From DQ towards DQG, one inequality at a time: H₃SiNH₂⁺, (5e, 5o)

The model geometry is Cs, with these bond lengths in Å: Si–N 1.85; N–H1 1.02; N–H2 1.02; Si–H3 1.47; Si–H4, Si–H5 1.48. Angles: H3–Si–N 105°, H4–Si–N 101°, H1–N–Si 125°, H2–N–Si 123°. Dihedrals: H4–Si–N–H1 122°, H3–Si–N–H1 0°, H2–N–Si–H3 180°. H is the Coulomb Hamiltonian of 5 electrons in the 5 natural orbitals of a ²A″ CASSCF/cc-pVDZ solution, with 10 inner orbitals (9 a′, 1 a″) kept full. This finite model is defined by its integrals in double precision, and its lower bounds say nothing about the continuum.

Orbitals (Cs labels; main atomic weights):
1 (a′): σ(Si–H4, Si–H5); H4/H5 1s 49%, Si 3s 24%
2 (a″): σ(Si–H4, Si–H5); H4/H5 1s 53%, Si 3p 43%
3 (a″): N 2p
4 (a′): σ*(Si–H4, Si–H5); H4/H5 1s 46%, Si 3s 33%
5 (a″): σ*(Si–H4, Si–H5); Si 3p 50%, H4/H5 1s 41%

The determinant Φ with occupations |22100⟩ and unpaired spins up lies at −346.0099 hartree. E is H's lowest doublet eigenvalue, in millihartree (mEh) from there, and −E will be called the correlation energy. Starting from the DQ lower bound, how much does each short violated inequality of type G buy?

Energy bounds are rounded outwards (lower ones down, upper ones up). The gaps and percentages that follow come from the printed numbers.

⟨H⟩ is linear in the one- and two-electron density matrices (the moments), so its minimum under conditions that every state obeys is a lower bound, here certified in interval arithmetic. The minimizing moments are called the optimum. With annihilators a, occupations n = a†a and their total N, ⟨B†B⟩ ≥ 0 for any linear combination B of monomials aa (D), a†a† (Q) or a†a (G). With S_z = S = 1/2, the sum rules are ⟨X(N↑ − 3)⟩ = ⟨X(N↓ − 2)⟩ = ⟨XS₊⟩ = 0 for X = 1 or a†a.

Full CI (39 ²A″ functions) gives a state Ψ with the leading weights |22100⟩ 0.980, |11111⟩ 0.0082, |20120⟩ 0.0035, |02120⟩ 0.0032, |20102⟩ 0.0027, |02102⟩ 0.00093 and occupations 1.982, 1.978, 1.000, 0.023, 0.017. Ψ proves E ≤ −28.423 and is numerically exact, so a lower bound's gap to that is its own slack. DQ gives E ≥ −38.09, a gap of 34% of the correlation energy, and DQG gives E ≥ −28.785 (1.3%, in 0.1 s). Each step below finds a few monomials that expose a violation in the last optimum, imposes the condition on all their combinations (a small block of its matrix), and minimizes again. Progress is given as a share of the way from DQ to DQG. Moments are uncertified, and those of the DQ optimum include the occupations 1.977, 1.978, 1.001, 0.023, 0.022.

Step 1. The optimum violates G on orbitals 4, 5 [σ*(Si–H4, Si–H5)]. Take B₁ = a†₅↑a₄↓ and B₂ = a†₄↑a₅↓.
rounded mean of | Ψ | DQ
B₁†B₁ = n₄↓(1−n₅↑) = n₄↓ − n₄↓n₅↑ | 0.007 | −0.001
B₂†B₂ = (1−n₄↑)n₅↓ = n₅↓ − n₄↑n₅↓ | 0.004 | −0.001
B₁†B₂ = a†₄↓a₅↑a†₄↑a₅↓ = −a†₄↑a†₄↓a₅↓a₅↑ | −0.005 | −0.008
The last column's −0.001 for B₁ is already impossible, and the cross term makes it worse. For B = B₁ + B₂, ⟨B†B⟩ = −0.001 − 0.001 − 2×0.008 = −0.018, against 0.001 in Ψ. Then E ≥ −36.35, up by 1.74, and 19% of the way.

Step 2. The optimum violates G on orbitals 1, 2 [σ(Si–H4, Si–H5)] and 4, 5 [σ*(Si–H4, Si–H5)]. Take B₁ = a†₅↑a₂↑, B₂ = a†₄↓a₁↓ and B₃ = a†₁↑a₄↑.
rounded mean of | Ψ | after step 1
B₁†B₁ = n₂↑(1−n₅↑) = n₂↑ − n₂↑n₅↑ | 0.986 | 0.989
B₂†B₂ = n₁↓(1−n₄↓) = n₁↓ − n₁↓n₄↓ | 0.985 | 0.988
B₃†B₃ = (1−n₁↑)n₄↑ = n₄↑ − n₁↑n₄↑ | 0.006 | 0.011
B₁†B₂ = a†₂↑a₅↑a†₄↓a₁↓ = −a†₂↑a†₄↓a₅↑a₁↓ | 0.000 | −0.001
B₁†B₃ = a†₂↑a₅↑a†₁↑a₄↑ = a†₁↑a†₂↑a₅↑a₄↑ | 0.002 | 0.104
B₂†B₃ = a†₁↓a₄↓a†₁↑a₄↑ = a†₁↑a†₁↓a₄↓a₄↑ | −0.056 | −0.098
For B = B₁ − B₂ − 7B₃, the last column gives ⟨B†B⟩ = 0.989 + 0.988 + 49×0.011 + 2×0.001 − 14×0.104 − 14×0.098 = −0.310, against 1.453 in Ψ. Then E ≥ −35.68, up by 0.67, and 26% of the way.

Step 3. The optimum violates G on orbitals 4, 5 [σ*(Si–H4, Si–H5)]. Take B₁ = a†₄↓a₅↓ and B₂ = a†₄↑a₅↑.
rounded mean of | Ψ | after step 2
B₁†B₁ = (1−n₄↓)n₅↓ = n₅↓ − n₄↓n₅↓ | 0.008 | 0.001
B₂†B₂ = (1−n₄↑)n₅↑ = n₅↑ − n₄↑n₅↑ | 0.008 | 0.000
B₁†B₂ = a†₅↓a₄↓a†₄↑a₅↑ = −a†₄↑a†₅↓a₅↑a₄↓ | 0.004 | 0.006
In the last column B₂ has a mean square of about zero, which by Cauchy–Schwarz leaves no room for such a cross term. For B = B₁ − B₂, ⟨B†B⟩ = 0.001 + 0.000 − 2×0.006 = −0.011, against 0.008 in Ψ. Then E ≥ −35.52, up by 0.16, and 28% of the way.

Step 4. The optimum violates G on orbitals 4, 5 [σ*(Si–H4, Si–H5)]. Take B₁ = a†₅↑a₅↓ and B₂ = a†₄↑a₄↓.
rounded mean of | Ψ | after step 3
B₁†B₁ = (1−n₅↑)n₅↓ = n₅↓ − n₅↑n₅↓ | 0.004 | 0.001
B₂†B₂ = (1−n₄↑)n₄↓ = n₄↓ − n₄↑n₄↓ | 0.004 | 0.000
B₁†B₂ = a†₅↓a₅↑a†₄↑a₄↓ = a†₄↑a†₅↓a₅↑a₄↓ | −0.004 | −0.006
In the last column B₂ has a mean square of about zero, which by Cauchy–Schwarz leaves no room for such a cross term. For B = B₁ + B₂, ⟨B†B⟩ = 0.001 + 0.000 − 2×0.006 = −0.011, against 0.000 in Ψ. Then E ≥ −33.80, up by 1.72, and 46% of the way.

Step 5. The optimum violates G on orbitals 1, 2 [σ(Si–H4, Si–H5)] and 4, 5 [σ*(Si–H4, Si–H5)]. Take B₁ = a†₄↓a₁↓, B₂ = a†₁↑a₄↑ and B₃ = a†₂↑a₅↑.
rounded mean of | Ψ | after step 4
B₁†B₁ = n₁↓(1−n₄↓) = n₁↓ − n₁↓n₄↓ | 0.985 | 0.988
B₂†B₂ = (1−n₁↑)n₄↑ = n₄↑ − n₁↑n₄↑ | 0.006 | 0.010
B₃†B₃ = (1−n₂↑)n₅↑ = n₅↑ − n₂↑n₅↑ | 0.005 | 0.010
B₁†B₂ = a†₁↓a₄↓a†₁↑a₄↑ = a†₁↑a†₁↓a₄↓a₄↑ | −0.056 | −0.096
B₁†B₃ = a†₁↓a₄↓a†₂↑a₅↑ = a†₁↓a†₂↑a₅↑a₄↓ | 0.046 | 0.096
B₂†B₃ = a†₄↑a₁↑a†₂↑a₅↑ = −a†₂↑a†₄↑a₅↑a₁↑ | −0.005 | 0.000
For B = B₁ + 4B₂ − 4B₃, the last column gives ⟨B†B⟩ = 0.988 + 16×0.010 + 16×0.010 − 8×0.096 − 8×0.096 − 32×0.000 = −0.228, against 0.505 in Ψ. Then E ≥ −33.70, up by 0.10, and 47% of the way.

Step 6. The optimum violates G on orbitals 1, 2 [σ(Si–H4, Si–H5)] and 4, 5 [σ*(Si–H4, Si–H5)]. Take B₁ = a†₄↓a₁↓, B₂ = a†₂↓a₅↓ and B₃ = a†₂↑a₅↑.
rounded mean of | Ψ | after step 5
B₁†B₁ = n₁↓(1−n₄↓) = n₁↓ − n₁↓n₄↓ | 0.985 | 0.988
B₂†B₂ = (1−n₂↓)n₅↓ = n₅↓ − n₂↓n₅↓ | 0.005 | 0.010
B₃†B₃ = (1−n₂↑)n₅↑ = n₅↑ − n₂↑n₅↑ | 0.005 | 0.010
B₁†B₂ = a†₁↓a₄↓a†₂↓a₅↓ = a†₁↓a†₂↓a₅↓a₄↓ | 0.002 | 0.094
B₁†B₃ = a†₁↓a₄↓a†₂↑a₅↑ = a†₁↓a†₂↑a₅↑a₄↓ | 0.046 | 0.094
B₂†B₃ = a†₅↓a₂↓a†₂↑a₅↑ = −a†₂↑a†₅↓a₅↑a₂↓ | 0.000 | 0.000
For B = B₁ − 4B₂ − 4B₃, the last column gives ⟨B†B⟩ = 0.988 + 16×0.010 + 16×0.010 − 8×0.094 − 8×0.094 + 32×0.000 = −0.196, against 0.761 in Ψ. Then E ≥ −33.45, up by 0.25, and 50% of the way.

Step 7. The optimum violates G on orbitals 1, 2 [σ(Si–H4, Si–H5)] and 4, 5 [σ*(Si–H4, Si–H5)]. Take B₁ = a†₄↓a₁↓, B₂ = a†₅↓a₂↓ and B₃ = a†₁↑a₄↑.
rounded mean of | Ψ | after step 6
B₁†B₁ = n₁↓(1−n₄↓) = n₁↓ − n₁↓n₄↓ | 0.985 | 0.988
B₂†B₂ = n₂↓(1−n₅↓) = n₂↓ − n₂↓n₅↓ | 0.986 | 0.986
B₃†B₃ = (1−n₁↑)n₄↑ = n₄↑ − n₁↑n₄↑ | 0.006 | 0.010
B₁†B₂ = a†₁↓a₄↓a†₅↓a₂↓ = −a†₁↓a†₅↓a₄↓a₂↓ | −0.005 | −0.001
B₁†B₃ = a†₁↓a₄↓a†₁↑a₄↑ = a†₁↑a†₁↓a₄↓a₄↑ | −0.056 | −0.093
B₂†B₃ = a†₂↓a₅↓a†₁↑a₄↑ = a†₁↑a†₂↓a₅↓a₄↑ | 0.046 | 0.082
For B = B₁ − B₂ + 9B₃, the last column gives ⟨B†B⟩ = 0.988 + 0.986 + 81×0.010 + 2×0.001 − 18×0.093 − 18×0.082 = −0.364, against 0.631 in Ψ. Then E ≥ −33.01, up by 0.44, and 55% of the way.

Step 8. The optimum violates G on orbitals 1, 2 [σ(Si–H4, Si–H5)]. Take B₁ = a†₁↑a₂↓ and B₂ = a†₂↑a₁↓.
rounded mean of | Ψ | after step 7
B₁†B₁ = (1−n₁↑)n₂↓ = n₂↓ − n₁↑n₂↓ | 0.0042 | 0.0015
B₂†B₂ = n₁↓(1−n₂↑) = n₁↓ − n₁↓n₂↑ | 0.0065 | −0.0006
B₁†B₂ = a†₂↓a₁↑a†₂↑a₁↓ = −a†₂↑a†₂↓a₁↓a₁↑ | −0.0050 | −0.0036
The last column's −0.0006 for B₂ is already impossible, and the cross term makes it worse. For B = B₁ + B₂, ⟨B†B⟩ = 0.0015 − 0.0006 − 2×0.0036 = −0.0063, against 0.0007 in Ψ. Then E ≥ −32.90, up by 0.11, and 56% of the way.

Step 9. The optimum violates G on orbitals 3 [N 2p] and 4, 5 [σ*(Si–H4, Si–H5)]. Take B₁ = a†₅↑a₄↓ and B₂ = a†₄↑a₃↓.
rounded mean of | Ψ | after step 8
B₁†B₁ = n₄↓(1−n₅↑) = n₄↓ − n₄↓n₅↑ | 0.0069 | 0.0028
B₂†B₂ = n₃↓(1−n₄↑) = n₃↓ − n₃↓n₄↑ | 0.0006 | −0.0004
B₁†B₂ = a†₄↓a₅↑a†₄↑a₃↓ = a†₄↑a†₄↓a₅↑a₃↓ | −0.0016 | −0.0034
The last column's −0.0004 for B₂ is already impossible, and the cross term makes it worse. For B = B₁ + B₂, ⟨B†B⟩ = 0.0028 − 0.0004 − 2×0.0034 = −0.0044, against 0.0043 in Ψ. Then E ≥ −32.78, up by 0.12, and 57% of the way.

Step 10. The optimum violates G on orbitals 1, 2 [σ(Si–H4, Si–H5)]. Take B₁ = a†₁↑a₁↓ and B₂ = a†₂↑a₂↓.
rounded mean of | Ψ | after step 9
B₁†B₁ = (1−n₁↑)n₁↓ = n₁↓ − n₁↑n₁↓ | 0.0043 | 0.0018
B₂†B₂ = (1−n₂↑)n₂↓ = n₂↓ − n₂↑n₂↓ | 0.0045 | 0.0002
B₁†B₂ = a†₁↓a₁↑a†₂↑a₂↓ = a†₁↓a†₂↑a₂↓a₁↑ | −0.0044 | −0.0031
For B = B₁ + B₂, the last column gives ⟨B†B⟩ = 0.0018 + 0.0002 − 2×0.0031 = −0.0042, against 0.0000 in Ψ. Then E ≥ −32.52, up by 0.26, and 60% of the way.

Some later steps, taken in the same way:
step | type | the block's lowest eigenvalue | E ≥ | of the way | gap over −E
15 | G | −0.0018 | −32.25 | 63% | 13%
20 | G | −0.00054 | −32.11 | 64% | 13%
30 | G | −0.00050 | −32.00 | 65% | 13%
40 | G | −0.00030 | −31.91 | 66% | 12%

At step 10, withdrawing the block of step 1, 2, 3, 4, 5, 6, 7, 8, 9 or 10 would cost 1.22, 0.59, under 0.01, 0.95, under 0.01, 0.04, 0.54, 0.34, 0.09 or 0.26 mEh. After step 40, the whole matrix still has an eigenvalue of −0.028 in G.